An image state outside a dielectric

The image charge is 0.25, and its plane lies β = 2 behind the wall, so v = 0.0625/(z + 2). In atomic units H = −½ d²/dz² + V on the continuum z > 0, with a hard wall at 0 and V = −v. Enclose E, the second level.

Bounds are rounded outwards (lower ones down, upper ones up), and coefficients so as to lower each tangent and raise the parabola. Gaps and percentages come from the printed numbers.

Near 0, v ≈ 0.03125 − (1/64)z, and far out v ≈ 0.0625/z − 0.125/z². Since V ≥ −0.0625/z, the Coulomb level with one node, n = 2, gives E ≥ −0.0625²/(2·2²) = −1/2048. V is convex in 1/z, so it lies above its tangent at z = 67, −0.0000263 − 0.05893/z. Hence E ≥ −0.0000263 − 0.05893²/(2·2²) ≥ −0.0004604. V is concave in z², so it lies below the parabola −0.0004625 + 0.00000000383z² that touches at z = 200. Its frequency is ω = √0.00000000766, so E ≤ −0.0004625 + 3.5ω ≤ −0.0001561.

Some values, each from the unrounded v:
z | z·v | V | tangent | parabola
3 | 0.0375 | −0.0125 | −0.0197 | −4.62e-4
10 | 0.0521 | −0.00521 | −0.00592 | −4.62e-4
30 | 0.0586 | −0.00195 | −0.00199 | −4.59e-4
60 | 0.0605 | −0.00101 | −0.00101 | −4.49e-4
80 | 0.0610 | −7.62e-4 | −7.63e-4 | −4.38e-4
100 | 0.0613 | −6.13e-4 | −6.16e-4 | −4.24e-4
200 | 0.0619 | −3.09e-4 | −3.21e-4 | −3.09e-4
300 | 0.0621 | −2.07e-4 | −2.23e-4 | −1.18e-4
600 | 0.0623 | −1.04e-4 | −1.25e-4 | 9.16e-4

Temple's E ≥ ⟨H⟩ − variance/(ρ − ⟨H⟩) needs a floor ρ under all but two levels. The tangent at z = 150, with n = 3, gives −0.0000055 − 0.06087²/(2·3²) ≥ −0.0002114. That is used as ρ.

Lehmann's and Ritz's bounds from z (1 + αz)exp(−αz), with a geometric sequence of α chosen afresh in each row. The moments (uncertified) are Ritz's, and the variance is that of the mixture with the highest Temple bound. Gaps are relative to the binding at the best upper bound.
functions | first α | ratio | ⟨z⟩ | ⟨v⟩ | variance | lower | upper | gap/binding | seconds, given the α
2 | 0.02 | 3 | 127 | 6.65e-4 | 2.6e-8 | −0.00055 | −0.00040 | 0.36 | 0.01
3 | 0.02 | 3 | 126 | 6.89e-4 | 3.0e-9 | −0.000426 | −0.000410 | 0.038 | 0.02
4 | 0.02 | 3 | 126 | 6.90e-4 | 1.8e-9 | −0.0004196 | −0.0004104 | 0.022 | 0.02
6 | 0.03 | 1.5 | 109 | 7.95e-4 | 6.3e-10 | −0.0004202 | −0.0004172 | 0.0072 | 0.03
9 | 0.02 | 1.5 | 110 | 7.87e-4 | 5.0e-11 | −0.000417620 | −0.000417537 | 2.0e-4 | 0.04
13 | 0.008 | 1.5 | 110 | 7.87e-4 | 4.3e-14 | −0.00041756303 | −0.00041756284 | 4.6e-7 | 0.05

So −0.00041756303 ≤ E ≤ −0.00041756284. Half of the variance comes from z < 5.8 with two functions, and from z < 6.0 with 13. Relative to the binding energy, the earlier lower bounds fall short of the best upper one by 17% (Coulomb) and 10% (tangent). The state is bound by about 11.4 meV, 5.8 nm above the wall on average.

Varying β:
β | tangent | parabola | lower | upper
0.7 | −0.0004781 | −0.0001581 | −0.00045609 | −0.00045607
1.4 | −0.0004684 | −0.0001571 | −0.00043333 | −0.00043332
2 | −0.0004604 | −0.0001561 | −0.00041757 | −0.00041756
2.8 | −0.0004506 | −0.0001549 | −0.00039996 | −0.00039995
5.6 | −0.0004201 | −0.0001509 | −0.00035546 | −0.00035545